Quenched free energy of a disordered mixture of dimers and trimers on a chain

Rods of two and three sites cover part of an infinite chain without overlapping. A step adds a site, with weight u if a dimer starts there, v if a trimer does, or w if it is empty. Steps are independently of type A with (v, w) = (1, 4) or B with (v, w) = (4, 1), equally likely, and u = 1 throughout. Bound γ = lim ⟨ln Z⟩/N = −βf per step.

Bounds are rounded outwards (lower ones down, upper ones up), as are the least and greatest ratios below. Gaps come from the printed numbers.

The state is how many further sites are already covered, 0, 1 or 2. From the old state (row) to the new (column), the transfer matrices are A = [4 1 1; 1 0 0; 0 1 0] and B = [1 1 4; 1 0 0; 0 1 0].

By Jensen, averaging Z itself bounds γ from above: (1/2)A + (1/2)B = [5 2 5; 2 0 0; 0 2 0]/2 has the characteristic polynomial 2λ³ − 5λ² − 2λ − 5 and top eigenvalue 3.0864, so γ ≤ 1.1271. Multiplying each type's matrix by some c > 0 only adds ⟨ln c⟩ to γ, but can improve this annealed bound (Morita). Annealing shifts the types' frequencies to 0.671 and 0.329, and c = (5, 9) counters that. It gives [29 14 41; 14 0 0; 0 14 0]/2, with eigenvalue 19.6106, and subtracting (1/2) ln 5 + (1/2) ln 9 leaves γ ≤ 1.0728. Such weights on runs of 2, 3 and 4 steps give 1.07099, 1.07086 and 1.070717. From below, ln Z is convex in the entries' logarithms, so each entry may be replaced by its geometric mean: [2 1 2; 1 0 0; 0 1 0] has eigenvalue 2.6590, and γ ≥ 0.9779.

End the product of matrices with the column e = (3, 1, 1), which doesn't change γ. A step M after the k steps W multiplies Z by a weighted mean of the ratios of WMe's components to We's, whatever came earlier. So the mean logarithms of the least and greatest ratio bound γ.
k = 0: Ae = (14, 3, 1): 1 to 14/3; Be = (8, 3, 1): 1 to 3. So ln 1 ≤ γ ≤ (1/2) ln(14/3) + (1/2) ln 3, or 0.000 ≤ γ ≤ 1.320.
k = 1: AAe = (60, 14, 3): 3 to 14/3; ABe = (36, 8, 3): 18/7 to 3; BAe = (21, 14, 3): 21/8 to 14/3; BBe = (15, 8, 3): 15/8 to 3. So (1/4) ln 3 + (1/4) ln(18/7) + (1/4) ln(21/8) + (1/4) ln(15/8) ≤ γ ≤ (1/2) ln(14/3) + (1/2) ln 3, or 0.909 ≤ γ ≤ 1.320.
k = 2: AAAe = (257, 60, 14): 257/60 to 14/3; AABe = (155, 36, 8): 18/7 to 8/3; ABAe = (101, 21, 14): 21/8 to 14/3; ABBe = (71, 15, 8): 15/8 to 8/3; BAAe = (86, 60, 14): 86/21 to 14/3; BABe = (56, 36, 8): 18/7 to 8/3; BBAe = (47, 21, 14): 21/8 to 14/3; BBBe = (35, 15, 8): 15/8 to 8/3. So 0.992 ≤ γ ≤ 1.261.
k = 3: AAAAe = (1102, 257, 60): 257/60 to 4.288; AAABe = (664, 155, 36): 18/7 to 664/257; AABAe = (439, 101, 21): 21/8 to 439/155; AABBe = (307, 71, 15): 15/8 to 307/155; ABAAe = (418, 86, 60): 86/21 to 30/7; ABABe = (268, 56, 36): 18/7 to 8/3; ABBAe = (223, 47, 21): 21/8 to 223/71; ABBBe = (163, 35, 15): 15/8 to 7/3; BAAAe = (373, 257, 60): 257/60 to 373/86; BAABe = (223, 155, 36): 18/7 to 223/86; BABAe = (178, 101, 21): 21/8 to 89/28; BABBe = (118, 71, 15): 15/8 to 59/28; BBAAe = (202, 86, 60): 86/21 to 202/47; BBABe = (124, 56, 36): 18/7 to 8/3; BBBAe = (124, 47, 21): 21/8 to 124/35; BBBBe = (82, 35, 15): 15/8 to 82/35. The unrounded ratios give 0.992 ≤ γ ≤ 1.090.

Gaps are relative to the plain annealed bound's excess over the last row's midpoint, 0.0564.
k | sequences | γ ≥ | γ ≤ | gap | time
3 | 16 | 0.992 | 1.090 | 174% | <0.01 s
4 | 32 | 1.053 | 1.088 | 62% | <0.01 s
5 | 64 | 1.065 | 1.086 | 37% | <0.01 s
6 | 128 | 1.0658 | 1.0727 | 12% | <0.01 s
7 | 256 | 1.0688 | 1.0719 | 5.5% | <0.01 s
8 | 512 | 1.0703 | 1.0718 | 2.7% | <0.01 s
10 | 2,048 | 1.07053 | 1.07078 | 0.44% | 0.01 s
12 | 8,192 | 1.070680 | 1.070721 | 0.073% | 0.05 s
14 | 32,768 | 1.0706970 | 1.0707046 | 0.013% | 0.2 s
16 | 131,072 | 1.0706988 | 1.0707003 | 0.0027% | 0.9 s
18 | 524,288 | 1.07069972 | 1.07069998 | 0.00046% | 3 s

The periodic chain AB = [5 5 16; 1 1 4; 1 0 0] grows at 1.0428 per step, below γ. Long pure stretches, with eigenvalues 4.2876 and 2.2419, give 1.1315, above γ.